The three lowest ¹D° levels of C⁴⁺, with the repulsion screened at κ = 0.2

Two electrons move in continuous space around a fixed nucleus of charge 6. In atomic units,
H = p₁²/2 + p₂²/2 − 6/r₁ − 6/r₂ + exp(−0.2r₁₂)/r₁₂.
The ¹D° sector has L = 2, odd parity and symmetry in the positions of 1 and 2. It has no s orbitals, so its continuum starts at E∞ = −4.5, the 2p energy of C⁵⁺. Enclose its lowest levels E₁ ≤ E₂ ≤ E₃, relative to the binding energies Bₖ = E∞ − Eₖ, taking the bound on E₄ from a homotopy.

Bounds and the final ranges are rounded outwards (lower ends down, upper ends up), but Ritz values along the path to the nearest. Gaps, shortfalls and margins come from the printed numbers, unless stated otherwise.

The start. Dropping exp(−0.2r₁₂)/r₁₂ leaves the hydrogenic H(0), whose lowest ¹D° levels are at least −6.5000 (2p3d), −5.6250 (2p4d), −5.2200 (2p5d), −5.0000 (2p6d), −4.8674 (2p7d), −4.7813 (2p8d), −4.7223 (2p9d), −4.6800 (2p10d), −4.6488 (2p11d) and −4.6250 (2p12d).

The homotopy. H(t) = H(0) + t × exp(−0.2r₁₂)/r₁₂ increases with t, so a lower bound on a level holds for all later t. Each step picks a t at which level j is still under the known bound ρ on level j + 1, and bounds level j by Temple's inequality, Eⱼ ≥ ⟨H⟩ − σ²/(ρ − ⟨H⟩), for a function of 170 terms with variance σ². It starts from H(0)'s level 5, and rounds each bound down:
t | known | ⟨H(t)⟩ | σ² | new
1 | E₅ ≥ −4.8674 | −4.94813 | 8.11e-7 | E₄ ≥ −4.9482
So the index falls from 5 to 4, and that level's Ritz value at t = 1 is −4.9481.

The lowest Ritz values along the path, in the homotopy's space of 170 terms:
t | E₁ | E₂ | E₃ | E₄
0 | −6.5000 | −5.6250 | −5.2200 | −5.0000
0.25 | −6.4027 | −5.5780 | −5.1955 | −4.9863
0.5 | −6.3081 | −5.5329 | −5.1721 | −4.9731
0.75 | −6.2164 | −5.4896 | −5.1496 | −4.9604
1 | −6.1275 | −5.4481 | −5.1280 | −4.9481

Temple and Lehmann. Take the bound on E₄ as ρ = −4.9482. No level lies between E₃ and ρ, so (H − E₃)(H + 4.9482) ≥ 0. Any ψ with ⟨H⟩ < −4.9482 and variance σ² then gives E₃ ≥ ⟨H⟩ − σ²/(−4.9482 − ⟨H⟩). Temple's bound uses the third Rayleigh–Ritz function, and Lehmann's the function that maximizes the right-hand side, among
ψ = [Aw₂P(Ω) + Aw₁P(Ω − 2)] exp(−3r₁ − 1.3r₂) + Aw₂P(Ω − 2) exp(−4.5r₁ − 4.5r₂) + (1 ↔ 2),
where wⱼ = xⱼ + iyⱼ, A = w₁z₂ − z₁w₂, and each P(n) is any polynomial of degree n in r₁, r₂, r₁₂ (absent for n < 0). The table gives the Ritz upper bound, that function's variance, the two lower bounds, and the gap from Lehmann to Ritz.
Ω | terms | Ritz | σ² | Temple | Lehmann | gap/B₃ | seconds
1 | 4 | −2.83 | 4.03 | – | – | – | 0.06
2 | 12 | −5.056 | 0.123 | −6.2 | −5.46 | 0.64 | 0.2
3 | 28 | −5.123 | 0.0150 | −5.209 | −5.137 | 0.022 | 0.3
4 | 55 | −5.12785 | 7.93e-4 | −5.1323 | −5.12827 | 6.7e-4 | 0.6
5 | 96 | −5.127994 | 3.23e-5 | −5.12818 | −5.128026 | 5.1e-5 | 1
6 | 154 | −5.12799824 | 1.00e-6 | −5.1280039 | −5.1280005 | 3.6e-6 | 3
Up to Ω = 1 the Ritz value exceeds −4.9482, so no lower bound is given. Interval arithmetic certifies −5.1280005 ≤ E₃ ≤ −5.12799824, and the upper bound gives the scale B₃ ≈ 0.6280.

A certificate of 10 terms:
ψ = (1 − 0.375r₂ + 0.114r₁₂ − 0.157r₂² − 0.0727r₂r₁₂ + 0.0442r₂³ + 0.0101r₂²r₁₂) Aw₂ exp(−3r₁ − 1.3r₂) + (−0.0165) Aw₁ exp(−3r₁ − 1.3r₂) + (0.592r₂ + 1.1r₁) Aw₂ exp(−4.5r₁ − 4.5r₂) + (1 ↔ 2)
has ⟨H⟩ ≈ −5.1190 and σ² ≈ 0.00358. Subtracting 0.00358/0.1708 gives E₃ ≥ −5.140, which is 0.019 B₃ short of the upper bound. Refitting without each term in turn, with unrounded coefficients, multiplies the shortfall by 5.5, 1.6, 2.7, 2.2, 2.4, 9.7, 2.0, 1.2, 1.1, 1.4.

What mattered for E₃. With the space at Ω = 5 restricted in one way at a time, the unrounded bounds lie this far from the unrounded Ritz value at Ω = 6, in units of B₃:
restriction | terms | Ritz above | Lehmann below
full space | 96 | 5.5e-6 | 4.3e-5
without exp(−4.5r₁ − 4.5r₂) | 76 | 1.8e-5 | 1.8e-4
no r₁₂ in P | 41 | 3.5e-4 | 0.011
even powers of r₁₂ in P | 60 | 4.7e-5 | 0.0037
P linear in r₁₂ | 68 | 8.1e-6 | 2.7e-4
P quadratic in r₁₂ | 84 | 5.5e-6 | 5.1e-5
only the factor Aw₂ | 76 | 7.9e-6 | 6.7e-5

Level 2. The lower bound on E₃, rounded down, now serves as ρ = −5.129, with
ψ = [Aw₂P(Ω) + Aw₁P(Ω − 2)] exp(−3r₁ − 1.6r₂) + Aw₂P(Ω − 2) exp(−4.5r₁ − 4.5r₂) + (1 ↔ 2).
Ω | terms | Ritz | σ² | Temple | Lehmann | gap/B₂ | seconds
1 | 4 | −5.38 | 0.0744 | −5.68 | −5.67 | 0.31 | 0.06
2 | 12 | −5.444 | 0.0127 | −5.485 | −5.456 | 0.013 | 0.2
3 | 28 | −5.44796 | 5.35e-4 | −5.4497 | −5.44831 | 3.7e-4 | 0.3
4 | 55 | −5.44804815 | 3.123e-5 | −5.448147 | −5.448091 | 4.5e-5 | 0.6
5 | 96 | −5.44805045 | 2.09e-6 | −5.4480571 | −5.4480551 | 4.9e-6 | 1
6 | 154 | −5.448050529 | 2.19e-7 | −5.44805122 | −5.44805100 | 5.0e-7 | 3
At Ω = 2, by the unrounded values, Lehmann gives up about 0.0035 in ⟨H⟩ to cut σ² from 0.0127 to 0.00465. So −5.44805100 ≤ E₂ ≤ −5.448050529, and the upper bound gives the scale B₂ ≈ 0.9481.

A certificate of 9 terms:
ψ = (1 − 0.34r₂ + 0.074r₁₂ − 0.032r₁r₂ − 0.028r₂r₁₂ + 0.032r₁r₁₂ − 0.026r₂³ + 0.013r₁r₂² − 0.013r₁r₂r₁₂) Aw₂ exp(−3r₁ − 1.6r₂) + (1 ↔ 2)
has ⟨H⟩ ≈ −5.44729 and σ² ≈ 0.00120. Subtracting 0.00120/0.31829 gives E₂ ≥ −5.4511, which is 0.0032 B₂ short of the upper bound. Refitted without each term in turn, the shortfall grows by factors of 50, 14, 2.5, 1.3, 2.1, 1.3, 22, 1.3, 1.3.

Where the slack in E₂ is. By quadrature, each range of the larger distance holds these shares of the Ritz function's probability and variance:
max(r₁, r₂) | probability at Ω = 5 | σ² at Ω = 2 | σ² at Ω = 5
below 0.3 | < 0.1% | 4.6% | 1.2%
0.3 to 1 | 2.5% | 52.4% | 25.2%
1 to 4 | 45.7% | 34.8% | 67.1%
4 to 10 | 51.8% | 8.2% | 6.3%
above 10 | < 0.1% | < 0.1% | 0.2%

Level 1. The lower bound on E₂, rounded down, now serves as ρ = −5.449, with
ψ = [Aw₂P(Ω) + Aw₁P(Ω − 2)] exp(−3r₁ − 2.2r₂) + Aw₂P(Ω − 2) exp(−4.5r₁ − 4.5r₂) + (1 ↔ 2).
Ω | terms | Ritz | σ² | Temple | Lehmann | gap/B₁ | seconds
0 | 1 | −6.04 | 0.143 | −6.29 | −6.29 | 0.15 | 0.02
1 | 4 | −6.1216 | 0.0181 | −6.149 | −6.135 | 0.0082 | 0.04
2 | 12 | −6.12734 | 0.001194 | −6.1292 | −6.12784 | 3.1e-4 | 0.1
3 | 28 | −6.127506 | 6.75e-5 | −6.127606 | −6.127549 | 2.6e-5 | 0.3
4 | 55 | −6.127510669 | 5.45e-6 | −6.1275188 | −6.1275170 | 3.9e-6 | 0.5
5 | 96 | −6.127510834 | 8.10e-7 | −6.1275121 | −6.12751175 | 5.6e-7 | 1
So −6.12751175 ≤ E₁ ≤ −6.127510834, and the upper bound gives the scale B₁ ≈ 1.628.

A certificate of 8 terms:
ψ = (1 + 0.36r₂ + 0.14r₁₂ − 0.046r₁r₂ + 0.048r₁r₁₂ − 0.016r₁₂² + 0.049r₂³) Aw₂ exp(−3r₁ − 2.2r₂) + (−0.011r₂) Aw₁ exp(−3r₁ − 2.2r₂) + (1 ↔ 2)
has ⟨H⟩ ≈ −6.127234 and σ² ≈ 7.60e-4. Subtracting 7.60e-4/0.678234 gives E₁ ≥ −6.12836, which is 5.2e-4 B₁ short of the upper bound. Refitted without each term in turn, the shortfall grows by factors of 94, 17, 6.0, 1.7, 1.8, 1.6, 6.6, 1.1.

Uncertified moments of three trial functions for E₁, where a cusp is the mean logarithmic slope of ψ/A at contact:
function | Ritz, Ω = 2 | Lehmann, Ω = 2 | Ritz, Ω = 5
⟨r₁⟩ = ⟨r₂⟩ | 1.396 | 1.377 | 1.399
⟨r₁₂⟩ | 2.214 | 2.181 | 2.220
⟨1/r₁₂⟩ | 0.5123 | 0.5190 | 0.5117
cusp in r₁ (Kato's value: −3) | −3.004 | −3.002 | −2.999

What the starting level buys:
start at t = 0 | steps in t | E₄ ≥ | margin over E₃'s upper bound, in B₃
E₄ ≥ −5 | none | −5 | 0.20
E₅ ≥ −4.8674 | 1 | −4.9482 | 0.29
E₆ ≥ −4.7813 | 1, 1 | −4.9482 | 0.29
E₇ ≥ −4.7223 | 1, 1, 1 | −4.9482 | 0.29
E₈ ≥ −4.68 | 1, 1, 1, 1 | −4.9482 | 0.29
E₉ ≥ −4.6488 | 1, 1, 1, 1, 1 | −4.9482 | 0.29
E₁₀ ≥ −4.625 | 1, 1, 1, 1, 1, 1 | −4.9482 | 0.29

What follows. One unit of energy is about 27.211 eV, and the approximate values come from the lower ends. The last 2 columns show how far each lower bound falls short of the best upper one, divided by that level's scale.
k | Bₖ | ≈ Bₖ in eV | H(0) | Lehmann
1 | 1.627510834 to 1.627511750 | 44.3 | 0.23 | 5.6e-7
2 | 0.948050529 to 0.948051000 | 25.8 | 0.19 | 5.0e-7
3 | 0.62799824 to 0.62800050 | 17.1 | 0.15 | 3.6e-6
The fourth ¹D° level is bound by at most 0.45.